Seven quantum particles joined as a network of 8 bonds: bounds from springs

Seven distinguishable particles of mass 1 move in the one-dimensional continuum at zero total momentum. They are bonded along 12, 14, 15, 23, 34, 35, 36, 37, and H = Σpᵢ²/2mᵢ + Σ_bonds v(r), with ħ = 1. Bound the ground-state energy E for v = √r and v = r.

Bounds are rounded outwards (lower ones down, upper ones up), and the constants in their formulas in the safe direction. Percentages come from the printed numbers.

If the kinetic energy is at least Σap², with each p conjugate to its bond, then E is at least the sum of the lowest levels e(a) of ap² + v. The naive split divides each particle's 1/2m equally among its bonds. Any springs kr²/2 on the bonds give a split that wastes nothing: if their ground state has ⟨r²⟩ = (1/2)D on a bond, then a = kD²/2 and p = Σₗ⟨rₗ·r⟩pₗ/⟨r²⟩ (optimized Hall–Post). In the tables D, a and e are rounded down in turn, and sums count each bond of a row. For k = 1 the normal modes' z = ω² solve (z − 1)(z − 2)²(z³ − 11z² + 33z − 21) = 0, and are 0.867, 1, 2, 2, 3.86, 6.27, so Σω = ΣD ≈ 9.23.
bonds | naive a | D | a
12, 14, 15 | 1/6 + 1/4 = 5/12 | 1.13163 | 0.64029
23, 34, 35 | 1/4 + 1/10 = 7/20 | 1.08665 | 0.59040
36, 37 | 1/10 + 1/2 = 3/5 | 1.28702 | 0.82821

For v = √r, scaling gives e(a) ≥ 1.05961 a^(1/5). The best springs obey k ∝ 1/D^(3/4), solved by iteration (0.07 s) and rounded.
bond | naive e | e at k = 1 | tuned k | D | a | e
12 (×3) | 0.8894 | 0.96921 | 0.97 | 1.14531 | 0.63619 | 0.96797
23 (×3) | 0.8589 | 0.95361 | 1 | 1.09494 | 0.59944 | 0.95652
36 (×2) | 0.9567 | 1.02040 | 0.83 | 1.40462 | 0.81877 | 1.01807
Summing over bonds gives E ≥ 7.1583 (naive), 7.80926 (k = 1) and 7.80961 (tuned k). Parabolas α + 0.678 kr²/2 that touch v lie above it, so envelope theory gives Σα + (1/2)Σω ≤ 5.5285 + 4.4747 × √0.678, and E ≤ 9.2131. A Gaussian with variances sD has ⟨H⟩ ≤ 1.1187/s + 6.8649 s^(1/4), so E ≤ 7.8773 at s = 0.71. Write it as exp(−ρ²/4s). Any function of this hyperradius ρ sees at most −0.74580∇² + 4.5290 √ρ in 6 dimensions, the operator that reproduces those terms, so E ≤ 7.8574.
Thus 7.80961 ≤ E ≤ 7.8574. Relative to the best upper bound, the three splits fall short by 8.9%, 0.61% and 0.61%, and the envelope misses by 17%. Tuning the springs closes under 1% of the gap left at k = 1.

For v = r, scaling gives e(a) ≥ 1.01879 a^(1/3). The best springs obey k ∝ 1/√D, solved by iteration (0.07 s) and rounded.
bond | naive e | e at k = 1 | tuned k | D | a | e
12 (×3) | 0.7609 | 0.878099 | 0.98 | 1.14068 | 0.63756 | 0.876849
23 (×3) | 0.7179 | 0.854673 | 1 | 1.09174 | 0.59594 | 0.857338
36 (×2) | 0.8592 | 0.956749 | 0.9 | 1.35229 | 0.82290 | 0.954700
Summing over bonds gives E ≥ 6.1548 (naive), 7.111814 (k = 1) and 7.111961 (tuned k). Parabolas α + 1.5 kr²/2 that touch v lie above it, so envelope theory gives Σα + (1/2)Σω ≤ 2.7612 + 4.5315 × √1.5, and E ≤ 8.3112. A Gaussian with variances sD has ⟨H⟩ ≤ 1.1329/s + 6.9133 √s, so E ≤ 7.1498 at s = 0.475. Functions of its hyperradius see at most −0.75527∇² + 2.9419 ρ in 6 dimensions, so E ≤ 7.1379.
Thus 7.111961 ≤ E ≤ 7.1379. Relative to the best upper bound, the three splits fall short by 14%, 0.37% and 0.36%, and the envelope misses by 16%. Tuning the springs closes under 1% of the gap left at k = 1.